An infinite buckled honeycomb sheet of TlAs, with a cell of 8.1 bohr and model ions

The sheet has two axes of 8.1 bohr at 120°, and each cell holds Tl at (1/3, 2/3, 0.75) and As at (2/3, 1/3, −0.75), given as two fractions of those axes and a height z in bohr. The atoms are clamped model ions, with Z = 3, r_c = 1.15 for Tl, and Z = 5, r_c = 0.9 for As. They repel as point charges, and attract an electron by −Z[erf(2r/r_c + 2) + erf(2r/r_c − 2)]/2r. Electrons, N = 8 per cell, move in all of three-dimensional space with kinetic energy p²/2 and repulsion 1/r (atomic units). Bound the ground-state energy per cell, e, in the limit of large periodic supercells. Then do the same for a second geometry (checkerboard sheet), with N = 8. That sheet has two perpendicular axes of 7.2 bohr, and each cell holds Tl at (0, 0, 0) and As at (1/2, 1/2, 0), given as two fractions of those axes and a height z in bohr.

Bounds are rounded outwards (lower ones down, upper ones up). Gaps, percentages and bounds on energy differences come from the printed numbers.

From below. Replace the repulsion by erf(r/s)/r with s = 1.8, which is smaller and has a positive Fourier transform. Its energy then lies above its tangent at any reference charge (Onsager). Neutralize each ion by Gaussian clouds ∝ exp(−r²/w²), with the charges Tl 3 (w = 2.6); As 5 (w = 1.7). The electrons become independent, and a cloud of charge q adds q erf(r/√(w² + s²))/r to its ion's potential, which makes it short-ranged:

r | 0.5 | 1 | 2 | 3 | 5
Tl | 0.73 | −0.032 | −0.53 | −0.18 | −0.015
As | 1.2 | −0.96 | −0.63 | −0.14 | −0.0043

The constants per cell are −N/(s√π) = −2.508 for the electrons' self-energy, −5.937 for the clouds', and 0.505 from the leftover repulsions Σqq′ erfc(d/√(w² + w′² + s²))/d between sites at distance d. They come from these pairs, at unrounded d:

pair | d | number per cell | energy
Tl–As | 4.911 | 3 | 0.486
Tl–Tl | 8.100 | 3 | 0.017
As–As | 8.100 | 3 | 0.001
others | – | – | 0.0009

Neumann walls can only lower the levels, so cut space at a centred slab of thickness 14. Outside it the potential exceeds −0.0026, so nothing there lies below the Fermi level, −0.101. Each screened ion's potential is negative from the walls on, so adding its mirror images lowers the potential inside and makes it periodic. Those bands are certified with 1962 cosine and plane waves, where a Schur complement for the others costs 0.0021, and on 81 k-points, where concavity in k costs 0.013. With both allowances they sum to at least −2.013, and the occupied ones, with all but the farthest waves' part of that complement, are:

band | near k = 0 | sampled range | electrons | energy
1 | −0.505 | −0.505 to −0.481 | 2 | −0.979
2 | −0.169 | −0.260 to −0.169 | 2 | −0.471
3 | −0.120 | −0.192 to −0.120 | 2 | −0.311
4 | −0.120 | −0.134 to −0.101 | 2 | −0.237
The energies total −1.998. Concavity, the farthest waves and rounding take off another 0.015.

From above. Take Bloch orbitals that vanish on the walls (1841 waves, periodic parts frozen around each of 25 k-points). Confining the electric field to the slab can only raise its energy (Thomson), which bounds the electrostatics by an Ewald sum over mirror images, whose cores only repel. The freezing damps exchange at separation r by no more than a factor 1 − (r/19)², and what lies beyond is negative and dropped.

trial state | kinetic | ions and Hartree ≤ | exchange ≤ | e ≤ | time
unpolarized | 2.703 | −8.769 | −1.922 | −7.98 | 10 s

The lower bound depends on the clouds as follows, each with its own s. The sums list the three constants in the order above, and gaps are relative to the trial state's exchange energy.

clouds | s | constants + bands | e ≥ | gap to −7.98, over 1.922 | time
points (w = 0) | 2.6 | −1.736 − 7.378 + 0.069 − 1.863 | −10.91 | 152% | 12 s
Tl 3 (w = 2.6); As 5 (w = 1.7) | 1.8 | −2.508 − 5.937 + 0.505 − 2.013 | −9.96 | 103% | 13 s

At fixed clouds, s trades two losses, measured here in the best trial state: the dropped repulsion erfc(r/s)/r, mirror images included, and the energy of the density's fluctuations about its mean.

s | dropped repulsion | fluctuations | constants + bands | e ≥
0.81 | 0.162 | 3.79 | −5.572 − 6.908 + 0.288 − 0.404 | −12.60
1.3 | 0.421 | 1.86 | −3.472 − 6.463 + 0.370 − 0.876 | −10.45
1.8 | 0.804 | 1.07 | −2.508 − 5.937 + 0.505 − 2.013 | −9.96
2.2 | 1.18 | 0.740 | −2.052 − 5.513 + 0.655 − 3.183 | −10.10
2.7 | 1.73 | 0.502 | −1.672 − 5.015 + 0.898 − 4.787 | −10.58

The walls can also be moved in. The spreads are the electrons' uncertified rms z.

slab | potential outside ≥ | e ≥ (Neumann) | spread | e ≤ (Dirichlet) | spread
9 | −0.079 | −10.01 | 1.66 | −7.90 | 1.52
12 | −0.012 | −9.96 | 1.63 | −7.98 | 1.63
14 | −0.0026 | −9.96 | 1.62 | −7.98 | 1.66

So −9.96 ≤ e ≤ −7.98, a gap of 0.248 per electron. Per cell it is 103% of the trial exchange energy and 25% of the upper bound's size. Narrowing the slab to 9 costs 0.05 below and 0.08 above. At s = 1.8 the two losses make up 40.6% and 54.0% of the gap, and the band sum's allowances 0.8%, which leaves 4.6% for the rest.

The second sheet. With s = 1.8 and the clouds Tl 3 (w = 2.6); As 5 (w = 1.8), the pair terms include 0.564 from 4 Tl–As at 5.091, 0.032 from 2 Tl–Tl at 7.200 and 0.008 from 2 As–As at 7.200. In a slab of 12, the floor outside is −0.0045 and the bands fill to −0.114:

band | parity | near k = 0 | sampled range | electrons | energy
1 | even in z | −0.555 | −0.555 to −0.510 | 2 | −1.066
2 | even in z | −0.184 | −0.318 to −0.184 | 2 | −0.548
3 | even in z | −0.166 | −0.259 to −0.135 | 2 | −0.376
4 | even in z | −0.107 | −0.183 to 0.014 | 0.22 | −0.034
5 | odd in z | −0.170 | −0.170 to −0.101 | 1.78 | −0.248
The energies total −2.272. Concavity, the farthest waves and rounding take off another 0.020.

trial state | kinetic | ions and Hartree ≤ | exchange ≤ | e ≤ | time
unpolarized | 2.748 | −8.779 | −1.905 | −7.93 | 7 s

clouds | s | constants + bands | e ≥ | gap to −7.93, over 1.905 | time
points (w = 0) | 2.5 | −1.805 − 7.673 + 0.047 − 1.502 | −10.94 | 158% | 2 s
Tl 3 (w = 2.6); As 5 (w = 1.8) | 1.8 | −2.508 − 5.764 + 0.605 − 2.292 | −9.96 | 107% | 2 s

s | dropped repulsion | fluctuations | constants + bands | e ≥
0.81 | 0.164 | 3.81 | −5.572 − 6.629 + 0.341 − 0.532 | −12.40
1.3 | 0.434 | 1.87 | −3.472 − 6.237 + 0.441 − 1.099 | −10.37
1.8 | 0.841 | 1.09 | −2.508 − 5.764 + 0.605 − 2.292 | −9.96
2.2 | 1.25 | 0.760 | −2.052 − 5.377 + 0.789 − 3.494 | −10.14
2.7 | 1.86 | 0.521 | −1.672 − 4.914 + 1.093 − 5.163 | −10.66

slab | potential outside ≥ | e ≥ (Neumann) | spread | e ≤ (Dirichlet) | spread
7 | −0.18 | −10.16 | some at the floor | −7.67 | 1.23
10 | −0.022 | −9.98 | 1.47 | −7.91 | 1.44
12 | −0.0045 | −9.96 | 1.46 | −7.93 | 1.49

So −9.96 ≤ e ≤ −7.93, a gap of 0.254 per electron. Per formula unit, the second energy minus the first lies between −1.98 and 2.03, though the upper bounds alone differ by 0.05.